An image state outside a metal

The image charge is 1, and its plane lies β = 2 behind the wall, so v = 0.25/(z + 2). In atomic units H = −½ d²/dz² + V on the continuum z > 0, with a hard wall at 0 and V = −v. Enclose E, the lowest level.

Bounds are rounded outwards (lower ones down, upper ones up), and coefficients so as to lower each tangent and raise the parabola. Gaps and percentages come from the printed numbers.

Near 0, v ≈ 0.125 − 0.0625z, and far out v ≈ 0.25/z − 0.5/z². Since V ≥ −0.25/z, the Coulomb level with no nodes, n = 1, gives E ≥ −0.25²/(2·1²) = −1/32. V is convex in 1/z, so it lies above its tangent at z = 6.7, −0.00661 − 0.1483/z. Hence E ≥ −0.00661 − 0.1483²/(2·1²) ≥ −0.01761. V is concave in z², so it lies below the parabola −0.02551 + 0.00005315z² that touches at z = 12. Its frequency is ω = √0.0001063, so E ≤ −0.02551 + 1.5ω ≤ −0.01004.

The positive function ψ = z (z + 2.3)^(0.391) exp(−0.1723z) has
  Hψ/ψ = V − 0.014843645 + 0.0023/z + 0.2373693/(z + 2.3) + 0.1190595/(z + 2.3)².
Interval arithmetic shows that this exceeds −0.0155 everywhere, so by Barta's theorem E does too.
Some values, each from the unrounded v:
z | z·v | V | tangent | parabola | Hψ/ψ
0.3 | 0.0326 | −0.109 | −0.501 | −0.0255 | −0.00696
1 | 0.0833 | −0.0833 | −0.155 | −0.0255 | −0.0130
3 | 0.150 | −0.0500 | −0.0560 | −0.0250 | −0.0151
5 | 0.179 | −0.0357 | −0.0363 | −0.0242 | −0.0153
8 | 0.200 | −0.0250 | −0.0251 | −0.0221 | −0.0154
10 | 0.208 | −0.0208 | −0.0214 | −0.0202 | −0.0154
20 | 0.227 | −0.0114 | −0.0140 | −0.00425 | −0.0152
30 | 0.234 | −0.00781 | −0.0116 | 0.0223 | −0.0151
50 | 0.240 | −0.00481 | −0.00958 | 0.107 | −0.0150

Temple's E ≥ ⟨H⟩ − variance/(ρ − ⟨H⟩) needs a floor ρ under all but one level. The tangent at z = 19, with n = 2, gives −0.00114 − 0.2047²/(2·2²) ≥ −0.00638. That is used as ρ. The trial φ = z (1 + 0.21z)exp(−0.21z) has Hφ = z (0.06615 − 0.0046305z)exp(−0.21z) + Vφ, so ⟨H⟩ ≈ 0.00945 − 0.02470 = −0.01525, the first term being kinetic, with variance 3.545e-6. Subtracting 3.545e-6/0.00887 gives E ≥ −0.01565.

Lehmann's and Ritz's bounds from z (1 + αz)exp(−αz), with a geometric sequence of α chosen afresh in each row. The moments (uncertified) are Ritz's, and the variance is that of the mixture with the highest Temple bound. Gaps are relative to the binding at the best upper bound.
functions | first α | ratio | ⟨z⟩ | ⟨v⟩ | variance | lower | upper | gap/binding | seconds, given the α
1 | 0.21 | – | 10.2 | 0.0247 | 3.5e-6 | −0.01565 | −0.01524 | 0.027 | 0.01
2 | 0.2 | 2 | 10.3 | 0.0247 | 1.4e-7 | −0.015294 | −0.015279 | 9.8e-4 | 0.01
3 | 0.2 | 2 | 10.3 | 0.0247 | 3.8e-8 | −0.0152843 | −0.0152803 | 2.6e-4 | 0.02
5 | 0.2 | 1.3 | 10.5 | 0.0246 | 5.4e-9 | −0.01528347 | −0.01528306 | 2.7e-5 | 0.02
8 | 0.06 | 1.5 | 10.5 | 0.0246 | 1.2e-10 | −0.015283224 | −0.015283211 | 8.5e-7 | 0.04

So −0.015283224 ≤ E ≤ −0.015283211. Half of the variance comes from z < 1.6 with one function, and from z < 49 with 8. Relative to the binding energy, the earlier lower bounds fall short of the best upper one by 104% (Coulomb), 15% (tangent) and 1.4% (Barta). The state is bound by about 416 meV, 0.56 nm above the wall on average.

Some low levels:
level | tangent | parabola | lower | upper
1 | −0.01761 | −0.01004 | −0.015284 | −0.015283
2 | −0.00638 | −0.00235 | −0.005260 | −0.005259
3 | −0.003142 | −0.000998 | −0.002642 | −0.002641
4 | −0.001844 | −0.000545 | −0.001585 | −0.001584
The first two levels' upper bounds give binding energies in the ratio 2.9, against 4 for 1/z.